Width of the second band of the optical superlattice −1.5 cos 2x + 1.5 cos 4x

An atom on the infinite line has H = −d²/dx² + V with V = −1.5 cos 2x + 1.5 cos 4x, of period π, in recoil units. Bound the width of band 2, counting the lowest as 1.

Bounds are rounded outwards (lower ones down, upper ones up). Percentages, and bounds on the width for this V, come from the printed numbers.

V is even, so by Floquet theory gap n lies between the levels aₙ and bₙ that grow out of cos nx and sin nx. Band 2 runs from max(a₁, b₁) to min(a₂, b₂), and bounding all four as below shows that these are b₁ and b₂. Subdividing the period proves V ≥ v = −1.69, against −3 from the amplitudes alone.

b₁ is the lowest level among sin x, sin 3x, sin 5x, …, where
V sin x = 0.75 sin x − 1.5 sin 3x + 0.75 sin 5x
V sin 3x = −1.5 sin x − 0.75 sin 5x + 0.75 sin 7x
V sin 5x = 0.75 sin x − 0.75 sin 3x − 0.75 sin 7x + 0.75 sin 9x
Twice the mean of f(H − E)g, for f and g up to sin 5x, is the matrix

  [1.75 − E, −1.5, 0.75]
  [−1.5, 9 − E, −0.75]
  [0.75, −0.75, 25 − E]

At E = 1.438 its pivots in Gaussian elimination (exact in sign) are 0.312, 0.350 and −1.51. As one is negative, min–max gives b₁ < 1.438. On the omitted waves H − E ≥ q² + v − E, where q ≥ 7 is the wave number. So the Schur complement is at least the matrix minus Σ uuᵀ/(q² + v − E), with u each wave's column of couplings. For the lower bound take E = 1.436:

omitted | u | denominator
sin 7x | (0, 0.75, −0.75) | 49 − 1.69 − 1.436 = 45.874
sin 9x | (0, 0, 0.75) | 81 − 1.69 − 1.436 = 77.874

The entries that change are
(2, 2): 7.564 − 0.5625/45.874 ≈ 7.551738
(2, 3): −0.75 + 0.5625/45.874 ≈ −0.737738
(3, 3): 23.564 − 0.5625/45.874 − 0.5625/77.874 ≈ 23.544515

The pivots become 0.314, 0.386 and 0.790. As none is negative, b₁ ≥ 1.436.

b₂ is the lowest level among sin 2x, sin 4x, sin 6x, …, where
V sin 2x = −0.75 sin 2x − 0.75 sin 4x + 0.75 sin 6x
V sin 4x = −0.75 sin 2x − 0.75 sin 6x + 0.75 sin 8x
V sin 6x = 0.75 sin 2x − 0.75 sin 4x − 0.75 sin 8x + 0.75 sin 10x
Up to sin 6x the matrix is

  [3.25 − E, −0.75, 0.75]
  [−0.75, 16 − E, −0.75]
  [0.75, −0.75, 36 − E]

At E = 3.191 its pivots are 0.0590, 3.28 and −0.284. As one is negative, b₂ < 3.191. For the lower bound take E = 3.19:

omitted | u | denominator
sin 8x | (0, 0.75, −0.75) | 64 − 1.69 − 3.19 = 59.12
sin 10x | (0, 0, 0.75) | 100 − 1.69 − 3.19 = 95.12

The entries that change are
(2, 2): 12.81 − 0.5625/59.12 ≈ 12.80049
(2, 3): −0.75 + 0.5625/59.12 ≈ −0.74049
(3, 3): 32.81 − 0.5625/59.12 − 0.5625/95.12 ≈ 32.79457

The pivots become 0.0600, 3.43 and 1.65. As none is negative, b₂ ≥ 3.19.

So 1.752 ≤ b₂ − b₁ ≤ 1.755. With other numbers of waves in each sector:

waves | b₁ | b₂ | uncertainty/width | time
1 | [1.34, 1.76] | [3.181, 3.251] | 28% | 2 ms
2 | [1.435, 1.452] | [3.190, 3.207] | 1.9% | 2 ms
3 | [1.43652, 1.43711] | [3.190808, 3.190870] | 0.037% | 2 ms
4 | [1.4365420, 1.4365456] | [3.1908101, 3.1908127] | 0.00035% | 2 ms

The width therefore lies in [1.7542645, 1.7542707], about 58% of the free value 4 − 1.

A band's Wannier function is centred on x = 0 if its two edges have the same parity, and on π/2 otherwise (Kohn, Zak). Certified with up to 24 waves, and rounded outwards:

band | bottom | top | centre
1 | a₀ ≥ −0.276 | a₁ ≤ 0.228 | 0
2 | b₁ ≥ 1.436 | b₂ ≤ 3.191 | 0
3 | a₂ ≥ 4.880 | a₃ ≤ 8.953 | 0
4 | b₃ ≥ 9.236 | b₄ ≤ 16.002 | 0

Changing one amplitude:

amplitude of cos 4x | width of band 2
−1.5 | [1.80, 1.81]
0 | [2.28, 2.29]
0.75 | [1.99, 2.00]
1.5 | [1.75, 1.76]
3 | [1.35, 1.36]
4.5 | [1.05, 1.06]